The ground-state spin of Mn₈ as a triakis tetrahedron

Sites 1…5, 8 are Mn³⁺ (s = 2); sites 6, 7 are Mn⁴⁺ (s = 3/2). H = Σ J Sᵢ·Sⱼ over 18 bonds (model values, cm⁻¹):
J = 60 on 3–6, 5–6, 5–7, 6–8, 7–8
J = 30 on 1–7, 2–6, 2–7, 4–6, 4–7, 6–7
J = 10 on 2–4, 2–8, 4–5
J = −4 on 1–2, 1–4, 2–3, 3–4
Without diagonalizing, which total spin from 0 to 15 has the least energy E(S)? M is the total Sᶻ.

Bounds, including those in the coupled state's steps, are rounded outwards (lower ones down, upper ones up). Differences and the percentage come from the printed bounds.

Lieb–Mattis fails on the loop 1–2–4–1, with its 1 antiferromagnetic bond. A best collinear state turns 6, 7 down and frustrates 2–4, 2–8, 4–5, 6–7, for an energy −1601.5 + 2×187.5 = −1226.5 and |M| = 9.

S(A) sums the spins on the sites A, and a ⊗ b → c gives the sizes of two spins and of their sum. In a coupled state Sᵢ acts as gᵢS(A) (projection theorem), with g = 1 at first. Joining A to B adds the energy K times the product S(A)·S(B), where K = Σ J gᵢgⱼ over the bonds between them:
  Align S(2,3,4,5,8) to 10: g = 1/5, inner bonds −2×4×4 + 3×10×4 = 88.
  S(2,3,4,5,8) with S₆, 10 ⊗ 3/2 → 17/2: product (80.75 − 110 − 3.75)/2 = −16.5, K = 2×30×(1/5) + 3×60×(1/5) = 48, energy −792; g scales by (110 − 16.5)/80.75 = 22/19 and −3/19.
  S₁ with S(2…6,8), 2 ⊗ 17/2 → 21/2: product (120.75 − 6 − 80.75)/2 = 17, K = −2×4×(22/95) = −176/95, energy −2992/95; g scales by (6 + 17)/120.75 = 4/21 and 17/21.
  S(1…6,8) with S₇, 21/2 ⊗ 3/2 → 9: product (90 − 120.75 − 3.75)/2 = −17.25, K = 30×(4/21) + 2×30×(374/1995) + 2×60×(374/1995) + 30×(−17/133) = 4738/133, energy < −614.51.
So min E ≤ 88 − 792 − 2992/95 − 614.51 < −1350.0, with S = 9. A matrix-product state certifies E(9) ≤ −1372.5. Any sector with a lower bound above that is out.

Split H − 345M into solvable pieces, whose minima add up to a lower bound. M′ is a piece's own M:
  −4 S₁·S₂ is least at 2 ⊗ 2 → 4: 4×(−4) = −16; likewise S₁·S₄
  −14 S₂·S₃ − 63M′ is least at 2 ⊗ 2 → 4: 14×(−4) − 63×4 = −308; likewise S₃·S₄
  −6 S₂·S₈ is least at 2 ⊗ 2 → 4: 6×(−4) = −24; likewise S₄·S₅
  −2 S₆·S₇ is least at 3/2 ⊗ 3/2 → 3: 2×(−2.25) = −4.5
  19 S₆·S(3,5) − 66M′ is least at 3/2 ⊗ 4 → 5/2: 19×(−7.5) − 66×(5/2) = −307.5; likewise S₆·S(3,8)
  12 S₆·S(3,5,8) − 20M′ is least at 3/2 ⊗ 6 → 9/2: 12×(−10.5) − 20×(9/2) = −216
  6 S₇·S(5,8) − 21M′ is least at 3/2 ⊗ 4 → 5/2: 6×(−7.5) − 21×(5/2) = −97.5
  20 S₇·S(1,5,8) − 110M′ is least at 3/2 ⊗ 6 → 9/2: 20×(−10.5) − 110×(9/2) = −705
  5 S₇·S(1,2,4,5) − 38M′ is least at 3/2 ⊗ 8 → 15/2: 5×(−6) − 38×(15/2) = −315; likewise S₇·S(1,2,4,8)
  5 S(2,3,4,6)² − 55M′ is least at spin 9/2: 5×24.75 − 55×(9/2) = −123.75
  8 S(2,6,7,8)² − 48M′ is least at spin 2: 8×6 − 48×2 = −48; likewise S(4,5,6,7)²
  9 S(5,8)·S(6,7) − 18M′ is least at 4 ⊗ 3 → 1: 9×(−15) − 18×1 = −153
  4 S(6,7)·S(2,4,5,8) − 24M′ is least at 3 ⊗ 8 → 5: 4×(−27) − 24×5 = −228
Bonds in several pieces get their full J: 20 + 2×5 = 30 on 1–7; 10 − 14 = −4 on 2–3; 16 + 10 + 4 = 30 on 2–6; 16 + 2×5 + 4 = 30 on 2–7; 16 − 6 = 10 on 2–8; 2×19 + 12 + 10 = 60 on 3–6; 19 + 16 + 12 + 9 + 4 = 60 on 5–6; 20 + 16 + 9 + 6 + 5 + 4 = 60 on 5–7; 2×16 − 2 = 30 on 6–7 (and bonds equivalent by symmetry). The pieces' fields total 110 + 2×38 = 186 on 1; 63 + 55 + 48 + 2×38 + 24 = 266 on 2, 4; 2×66 + 2×63 + 55 + 20 = 333 on 3; 110 + 66 + 48 + 38 + 24 + 21 + 20 + 18 = 345 on 5, 8; 2×66 + 55 + 2×48 + 24 + 20 + 18 = 345 on 6; 110 + 2×48 + 2×38 + 24 + 21 + 18 = 345 on 7. The field missing on single spins costs at most 159×2 + 2×79×2 + 12×2 = 658. Subtract the squares' s(s+1) terms, 420.75. The sum is −2×16 − 2×308 − 2×24 − 4.5 − 2×307.5 − 216 − 97.5 − 705 − 2×315 − 123.75 − 2×48 − 153 − 228 − 658 − 420.75 = −4643.5, so at M = S, E(S) ≥ −4643.5 + 345S. That reaches −1372.5 at S ≈ 9.48, and excludes S ≥ 10.

A moment bound minimizes ⟨H⟩ requiring only ⟨O†O⟩ ≥ 0 for spin polynomials O of a given degree (at degree 3, scalars and vectors on connected sites), and that S² acts as S(S+1) in the moments used. Optimality adds two facts about a sector's lowest state: ⟨[H, Sᵢ·Sⱼ×Sₖ]⟩ = 0, and ⟨[O, [H, O]]⟩ ≥ 0 for O = Σ c Sᵢ·Sⱼ. Certified bounds on E(S) (costs are for S = 9), with a dash where one wasn't run:
S | multiplets | degree 1 (18 moments, <0.1 s) ≥ | degree 2 (244, 0.1 s) ≥ | + optimality (244, 0.3 s) ≥ | + degree 3 (1892, 5 s) ≥ | trial ≤
0 | 800 | −1148.3 | – | – | – | –
1 | 2260 | −1273.8 | – | – | – | –
2 | 3340 | −1357.7 | −1050.7 | – | – | –
3 | 3900 | −1430.9 | −1094.7 | – | – | –
4 | 3925 | −1500.1 | −1140.5 | – | – | –
5 | 3515 | −1568.7 | −1187.8 | – | – | –
6 | 2840 | −1637.8 | −1236.5 | – | – | –
7 | 2080 | −1707.9 | −1286.3 | – | – | –
8 | 1380 | −1778.8 | −1334.3 | −1334.2 | −1333.5 | −1333.4
9 | 826 | −1850.7 | −1373.0 | −1372.9 | −1372.6 | −1372.5
10 | 442 | −1917.9 | −1027.3 | −1027.0 | −1025.4 | −1025.3
The spins not listed are already excluded.

Degree 1 removes S = 0, 1 and 2; degree 2 removes S = 3 to 8. E(9) is enclosed to 0.1 cm⁻¹ (0.0073% of 1372.5). So the ground state has S = 9, as the collinear state suggests. The lowest level of another spin lies between −1333.5 + 1372.5 = 39 and −1333.4 + 1372.6 = 39.2 cm⁻¹ higher.

Uncertified mean ⟨Sᶻᵢ⟩ at M = S = 9 in the last relaxation (trial state in brackets): 1.98 (1.98) on {1}, 1.97 (1.97) on {2,4}, 1.94 (1.94) on {3}, 1.88 (1.88) on {5,8}, −1.31 (−1.31) on {6}, −1.31 (−1.31) on {7}.